Seven quantum particles joined as a network of 11 bonds: bounds from springs

Seven distinguishable particles of mass 1 move in the three-dimensional continuum at zero total momentum. They are bonded along 13, 14, 15, 16, 23, 24, 34, 35, 37, 45, 56, and H = Σpᵢ²/2mᵢ + Σ_bonds v(r), with ħ = 1. Bound the ground-state energy E for v = −1/r and v = r.

Bounds are rounded outwards (lower ones down, upper ones up), and the constants in their formulas in the safe direction. Percentages come from the printed numbers.

If the kinetic energy is at least Σap², with each p conjugate to its bond, then E is at least the sum of the lowest levels e(a) of ap² + v. The naive split divides each particle's 1/2m equally among its bonds. Any springs kr²/2 on the bonds give a split that wastes nothing: if their ground state has ⟨r²⟩ = (3/2)D on a bond, then a = kD²/2 and p = Σₗ⟨rₗ·r⟩pₗ/⟨r²⟩ (optimized Hall–Post). In the tables D, a and e are rounded down in turn, and sums count each bond of a row. For k = 1 the normal modes' z = ω² solve (z − 5)(z⁵ − 17z⁴ + 105z³ − 287z² + 340z − 140) = 0, and are 0.916, 1.51, 3.09, 5, 5.31, 6.17, so Σω = ΣD ≈ 10.97.
bonds | naive a | D | a
13, 35 | 1/8 + 1/10 = 9/40 | 0.90650 | 0.41087
14, 45 | 1/8 + 1/8 = 1/4 | 0.92701 | 0.42967
15 | 1/8 + 1/8 = 1/4 | 0.89442 | 0.39999
16, 56 | 1/8 + 1/4 = 3/8 | 1.06535 | 0.56748
23 | 1/4 + 1/10 = 7/20 | 1.04761 | 0.54874
24 | 1/4 + 1/8 = 3/8 | 1.06617 | 0.56835
34 | 1/10 + 1/8 = 9/40 | 0.87523 | 0.38301
37 | 1/10 + 1/2 = 3/5 | 1.28734 | 0.82862

For v = −1/r, scaling gives e(a) = −0.25/a. The best springs obey k ∝ 1/D^(3/2), solved by iteration (0.06 s) and rounded.
bond | naive e | e at k = 1 | tuned k | D | a | e
13 (×2) | −1.1112 | −0.6085 | 0.96 | 0.9589 | 0.4413 | −0.5666
14 (×2) | −1.0000 | −0.5819 | 0.95 | 0.9689 | 0.4459 | −0.5607
15 | −1.0000 | −0.6251 | 0.98 | 0.9459 | 0.4384 | −0.5703
16 (×2) | −0.6667 | −0.4406 | 0.6 | 1.3165 | 0.5199 | −0.4809
23 | −0.7143 | −0.4556 | 0.61 | 1.3018 | 0.5168 | −0.4838
24 | −0.6667 | −0.4399 | 0.6 | 1.3134 | 0.5175 | −0.4831
34 | −1.1112 | −0.6528 | 1 | 0.9342 | 0.4363 | −0.5731
37 | −0.4167 | −0.3018 | 0.21 | 2.6533 | 0.7392 | −0.3383
Summing over bonds gives E ≥ −9.4647 (naive), −5.7372 (k = 1) and −5.6650 (tuned k). Parabolas α + 0.131 kr²/2 that touch v lie above it, so envelope theory gives Σα + (3/2)Σω ≤ −7.5458 + 13.8941 × √0.131, and E ≤ −2.5169. A Gaussian with variances sD has ⟨H⟩ ≤ 3.4736/s − 8.1726/√s, so E ≤ −4.8070 at s = 0.723. Write it as exp(−ρ²/4s). Any function of this hyperradius ρ sees at most −0.77192∇² − 33.204/ρ in 18 dimensions, the operator that reproduces those terms, so E ≤ −4.9420.
Thus −5.6650 ≤ E ≤ −4.9420. Relative to the best upper bound, the three splits fall short by 92%, 16% and 15%, and the envelope misses by 49%. Tuning the springs closes 9% of the gap left at k = 1.

For v = r, scaling gives e(a) ≥ 2.3381 a^(1/3). The best springs obey k ∝ 1/√D, solved by iteration (0.06 s) and rounded.
bond | naive e | e at k = 1 | tuned k | D | a | e
13 (×2) | 1.422 | 1.73819 | 0.98 | 0.92245 | 0.41694 | 1.74671
14 (×2) | 1.472 | 1.76430 | 0.97 | 0.94295 | 0.43124 | 1.76645
15 | 1.472 | 1.72271 | 0.99 | 0.91097 | 0.41078 | 1.73806
16 (×2) | 1.686 | 1.93573 | 0.89 | 1.11891 | 0.55712 | 1.92388
23 | 1.647 | 1.91419 | 0.9 | 1.09852 | 0.54303 | 1.90752
24 | 1.686 | 1.93672 | 0.89 | 1.11802 | 0.55623 | 1.92286
34 | 1.422 | 1.69798 | 1 | 0.89162 | 0.39749 | 1.71911
37 | 1.972 | 2.19608 | 0.79 | 1.43695 | 0.81560 | 2.18451
Summing over bonds gives E ≥ 17.359 (naive), 20.34412 (k = 1) and 20.34614 (tuned k). Parabolas α + 0.826 kr²/2 that touch v lie above it, so envelope theory gives Σα + (3/2)Σω ≤ 7.180 + 15.813 × √0.826, and E ≤ 21.552. A Gaussian with variances sD has ⟨H⟩ ≤ 3.95304/s + 17.8431 √s, so E ≤ 20.405 at s = 0.581. Functions of its hyperradius see at most −0.878454∇² + 4.26445 ρ in 18 dimensions, so E ≤ 20.392.
Thus 20.34614 ≤ E ≤ 20.392. Relative to the best upper bound, the three splits fall short by 15%, 0.23% and 0.22%, and the envelope misses by 5.7%. Tuning the springs closes 4% of the gap left at k = 1.